Lower bounds from spin-reflection positivity for a 12-site piece of the triangular lattice in the attractive Hubbard model

The sites, with one orbital each, lie on a triangular grid:

   1
 2   3   4   5   6
       7   8       9
        10  11  12

The 18 nearest-neighbour bonds are 1–2–3–4–5–6, 7–8, 10–11–12, 1–3, 3–7, 4–7, 4–8, 5–8, 6–9, 7–10, 8–10, 8–11 and 9–12. The Hamiltonian is H = −t Σ hᵢⱼ + Σ εᵢnᵢ + U Σ nᵢ↑nᵢ↓, where hᵢⱼ = Σσ (c†ᵢσ cⱼσ + h.c.) hops along a bond. Here t = −1 and U = −6, so energies are in units of |t|. The site energy εᵢ is 2 on site 3, and 0 elsewhere.

E(N) is the lowest energy of this finite lattice model with N electrons. We certify E(14) and its even neighbours.

Bounds are rounded outwards (lower ones down, upper ones up), unless marked ≈. Differences and percentages come from the printed numbers, and errors marked < are rounded up.

Every multiplet of 14 electrons has a state with seven of each spin. Its amplitudes form a 792×792 matrix W, indexed by the up and down occupations a and b. H acts as L(W) = TW + WT + D∘W, where T is the one-body operator for seven spinless fermions, ∘ multiplies entries and D(a, b) = −6a·b. So D is minus a Gram matrix.

Replacing a Hermitian W by |W| can't raise that term and changes no other, so some lowest state has W₀ ⪰ 0 (Lieb). If W ≻ 0 and L(W) ⪰ eW, then E(14) tr(W₀W) = tr(W₀L(W)) ≥ e tr(W₀W). This matrix form of Barta's bound needs only 792×792 factorizations for 627,264 amplitudes. The one-electron levels are −2.163, −1.581, −1.489, −1.312, −1, −0.530, 0.028, 0.427, 1.391, 1.554, 2.708 and 3.966. W = 1 has L(W) = 2T − 42, so the lowest seven give e ≈ 2×(−8.047) − 42 = −58.094. The best determinant found gives −46.65453 and a converged Lanczos vector −47.94391. Errors below are measured from the latter, as shares of the correlation energy between the two, 1.28938.

The matrix exp(−βT) is a number-projected BCS state, and multiplying its entries by exp(−gD), a Gutzwiller factor, keeps it positive. With tr W² = 1 and δ = 10⁻⁷ added to the diagonal, the largest e and the Rayleigh quotient bracket E(14) (a dash is below −100):

β | g = 0 | g = 0.05 | g = 0.1 | g = 0.2 | g = 0.3
0.15 | [−52.3, −44.5] | [−53.4, −43.7] | [−54.4, −43.0] | [−55.9, −41.8] | [−56.9, −41.1]
0.3 | [−52.7, −46.4] | [−50.5, −46.0] | [−51.8, −45.3] | [−54.1, −43.6] | [−55.7, −42.4]
0.4 | [−72, −46.6] | [−49.4, −46.8] | [−50.5, −46.2] | [−53.1, −44.6] | [−55.1, −43.1]
0.7 | [–, −45.3] | [−65, −46.99] | [−49.5, −47.44] | [−51.0, −46.2] | [−53.5, −44.5]
1.5 | [–, −42.6] | [−95, −45.4] | [−61, −47.00] | [−53.3, −47.16] | [−53.0, −45.5]
3 | [–, −41.6] | [–, −44.4] | [−96, −46.2] | [−85, −46.9] | [−80, −45.5]

The best lower bound here, at β = 0.4 and g = 0.05, errs by 113%, and the best upper bound, at β = 0.7 and g = 0.1, by 39%. Lanczos vectors grown from W = 1 needn't be positive, so δ is tuned for their lower bounds.

steps | least eigenvalue of W | δ | E(14) ≥ | error | E(14) ≤ | error
4 | −0.02 | 0.03 | −50.62 | 208% | −46.813 | 88%
8 | −0.009 | 0.1 | −52.67 | 367% | −47.770 | 13%
12 | −0.004 | 0.03 | −51.78 | 298% | −47.921 | 1.8%
16 | −0.004 | 0.1 | −53.04 | 395% | −47.9398 | 0.32%
24 | −10⁻⁴ | 0.001 | −49.72 | 138% | −47.94314 | 0.060%
32 | −3×10⁻⁴ | 0.01 | −52.19 | 329% | −47.94349 | 0.033%
48 | −8×10⁻⁶ | 10⁻⁴ | −49.05 | 86% | −47.94391 | <0.0008%

After 147 Lanczos steps, W's eigenvalues begin 0.483, 0.316, 0.272, 0.270 and 0.245. With δ = 10⁻⁹ it proves −47.94393 ≤ E(14) ≤ −47.94391, in 7.3 s. Other sectors go the same way.

N | size of W | free electrons | E(N) ≥ | E(N) ≤ | E(N) − E(N − 2)
8 | 495 | −13.090 | −28.8969 | −28.8968 | –
10 | 792 | −15.090 | −35.6088 | −35.6087 | [−6.7120, −6.7118]
12 | 924 | −16.150 | −42.0240 | −42.0239 | [−6.4153, −6.4151]
14 | 792 | −16.094 | −47.9440 | −47.9439 | [−5.9201, −5.9199]
16 | 495 | −15.240 | −53.7675 | −53.7674 | [−5.8236, −5.8234]
18 | 220 | −12.458 | −58.9461 | −58.9460 | [−5.1787, −5.1785]

So at N = 14 the next pair costs 0.0963 to 0.0967 more than the last, against 0.798 for free electrons.